Inner projections for two anyons with statistics parameter 2/5 in a trap, with van der Waals repulsion

Two anyons in a plane gain the phase exp(iπα), α = 2/5, on exchange, and their wavefunction vanishes at contact. They have H = ½(p₁² + p₂² + r₁² + r₂²) + V in oscillator units, with V = 30/r⁶ at distance r. E is the lowest level with relative angular momentum −2 + α and an unexcited centre of mass.

Bounds are rounded outwards (lower ones down, upper ones up). Gaps come from the printed numbers.

Write the state as f(r) times the free r^(8/5) exp(−r²/4). On f, H = 18/5 + K + V, and means ⟨…⟩ have the weight r^(21/5) exp(−r²/2). Here Krᵏ = k rᵏ − k(k + 16/5) rᵏ⁻², so Kr = −(21/5)/r + r and Kr² = −52/5 + 2r². Its levels are 0, 2, 4, … ⟨Krᵏ⟩ = 0 and ⟨r⟩ = μ = √2 Γ(31/10)/Γ(13/5) ≈ 2.173930 give ⟨r⁻¹⟩ = (5/21)μ, ⟨r²⟩ = 26/5, ⟨r³⟩ = (31/5)μ, ⟨r⁴⟩ = 936/25, ⟨r⁵⟩ = (1271/25)μ, ⟨r⁶⟩ = 43056/125, ⟨r⁷⟩ = (64821/125)μ, ⟨r⁸⟩ = 2411136/625, ⟨r⁹⟩ = (3954081/625)μ and ⟨r¹⁰⟩ = 159134976/3125.

Schwarz's inequality gives V ≥ |g⟩⟨g|/⟨g²/V⟩ for any g. Choosing g = (K − ε)f makes this weaker repulsion solvable: it lifts as many of K's levels above ε as the quadratic form G = ⟨fg⟩ + ⟨g²/V⟩ has negative directions. Try f = 1, with Kf = 0 and 1/V = r⁶/30:
⟨r⁶f²⟩ = ⟨r⁶⟩ = 43056/125.
So G = (7176/625)ε² − ε, negative from 0 to 0.087. Hence E − 18/5 ≥ 0.087.

At ε = 0.628, one level must be lifted:
f = 1 − 1.8r + 0.12r²
g = 7.56/r − 1.876 − 0.6696r + 0.16464r²
⟨fg⟩ ≈ ⟨7.56/r − 15.484 + 3.6144r + 1.1448r² − 0.376704r³ + 0.0197568r⁴⟩ ≈ −2.0982
⟨g²/V⟩ ≈ ⟨1.90512r⁴ − 0.945504r⁵ − 0.22016587r⁶ + 0.1667232r⁷ − 0.005645504r⁸ − 0.0073495296r⁹ + 0.00090354432r¹⁰⟩ ≈ 2.0954.
G ≈ −0.0028 < 0, so E − 18/5 ≥ 0.628. Bazley's projection on 1, 2, 4, 8 and 16 of K's eigenfunctions gives 0.087, 0.223, 0.492, 0.667 and 0.6799.

Building f from the first n of 1, r, r², …, with Rayleigh–Ritz in r, r², r³, …, encloses E − 18/5. Gaps are relative to V's shift of this level, about 0.685.
n | lower | upper | gap | time
2 | 0.40 | 0.81 | 60% | 9 ms
3 | 0.628 | 0.729 | 15% | 10 ms
4 | 0.663 | 0.729 | 9.6% | 10 ms
6 | 0.668 | 0.694 | 3.8% | 20 ms
8 | 0.6819 | 0.6903 | 1.2% | 30 ms
12 | 0.6842 | 0.6859 | 0.25% | 70 ms
16 | 0.68495 | 0.68525 | 0.044% | 0.12 s
24 | 0.685118 | 0.685144 | 0.0038% | 0.24 s
So 4.285118 ≤ E ≤ 4.285144.